Thermal magnetization of the spin-½ transverse-field Ising ferromagnet on the diamond lattice at T = 8

The infinite diamond lattice has sites A and B in each cell (x,y,z). The bonds are A–B, A–B(−1,0,0), A–B(0,−1,0), A–B(0,0,−1) and their translates, where a bare letter means cell 0. Each site has Pauli matrices X, Y, Z, and H is the sum of −XᵢXⱼ over bonds and −Zᵢ over sites. Bound ⟨Z₁⟩, where spin 1 is on A, in any equilibrium state at temperature T = 8 that has all of H's symmetries.

Bounds are rounded outwards (lower ones down, upper ones up), unless marked "about". Gaps come from the printed numbers.

In equilibrium no local operator a can lower the free energy, which gives the energy–entropy balance ⟨a†[H,a]⟩/T ≥ ⟨a†a⟩ ln(⟨a†a⟩/⟨aa†⟩). The right side is convex, and so at least its tangent (1 + t)⟨a†a⟩ − c⟨aa†⟩ whenever c ≥ eᵗ.

Number the nearby sites 2 = B, 3 = B(−1,0,0), 4 = B(0,−1,0), 5 = B(0,0,−1), 6 = A(1,0,0), 7 = A(0,1,0), 8 = A(0,0,1). Then [H, X₁] = −2iY₁ and [H, Z₁] = 2iY₁X₂ + 2iY₁X₃ + 2iY₁X₄ + 2iY₁X₅, and so on. Symmetry, with complex conjugation, reduces the averages needed below to m₁ = ⟨Z₁⟩, m₂ = ⟨X₁X₂⟩, m₃ = ⟨Y₁Y₂⟩, m₄ = ⟨Z₁Z₂⟩, m₅ = ⟨X₂X₃⟩ and m₆ = ⟨Z₁X₂X₃⟩. Each inequality is scaled to whole numbers.

For a lower bound:
a = X₂ has ⟨a†a⟩ = 1, ⟨aa†⟩ = 1 and ⟨a†[H,a]⟩ = 2m₁, and with t = 0, c = 1 gives m₁ ≥ 0.
So m₁ ≥ 0.

For an upper bound:
a = X₁X₂ + Y₁Y₂ + Z₁Z₂ has ⟨a†a⟩ = 3 − 2m₂ − 2m₃ − 2m₄, ⟨aa†⟩ = 3 − 2m₂ − 2m₃ − 2m₄ and ⟨a†[H,a]⟩ = 24m₂ − 24m₅, and with t = 0, c = 1 gives m₂ − m₅ ≥ 0.
a = X₂ − iY₂ has ⟨a†a⟩ = 2 + 2m₁, ⟨aa†⟩ = 2 − 2m₁ and ⟨a†[H,a]⟩ = 4 + 4m₁ + 8m₂, and with t = 1/4, c = 9/7 gives 4 − 32m₁ + 7m₂ ≥ 0.
a = X₂ − iY₂ − X₁Z₂ has ⟨a†a⟩ = 3 + 2m₁ + 2m₂, ⟨aa†⟩ = 3 − 2m₁ − 2m₂ and ⟨a†[H,a]⟩ = 8 + 8m₁ + 18m₂ + 2m₃ + 12m₅ + 6m₆, and with t = 1/2, c = 5/3 gives 18 − 64m₁ − 49m₂ + 3m₃ + 18m₅ + 9m₆ ≥ 0.
Stationarity, ⟨[H, X₁Y₂]⟩ = 0, gives −m₁ + m₂ − m₃ − 3m₆ = 0.
Added with weights 17, 4, 1, 3, these make 34 − 195m₁ − m₂ + m₅ ≥ 0. As no m exceeds 1 in size, m₁ ≤ 12/65, about 0.185.

Imposing this for every a on k connected sites, at 12 equally spaced t up to ±0.55, with stationarity and positive density matrices on k + 1 sites, is a semidefinite program. Gaps are relative to the last interval's midpoint, 0.123.
k | shapes of k sites | unknown averages | m₁ ≥ | m₁ ≤ | gap | time
1 | 1 | 4 | 0.062 | 0.221 | 129% | 0.05 s
2 | 1 | 12 | 0.097 | 0.149 | 42% | 0.1 s
3 | 1 | 74 | 0.104 | 0.142 | 31% | 0.9 s

At k = 3, the range is [−0.917, 0.917] without the balance inequalities, [0.104, 0.259] with only the negative t, [0.092, 0.142] with only the positive t, and [0.103, 0.144] with four t up to ±0.45. Leaving out stationarity gives [0.102, 0.144]. At other temperatures, with the t spaced to suit, it is [0.029, 0.033] at T = 32, [0.057, 0.067] at T = 16, [0.167, 0.299] at T = 4 and [0.219, 0.537] at T = 2.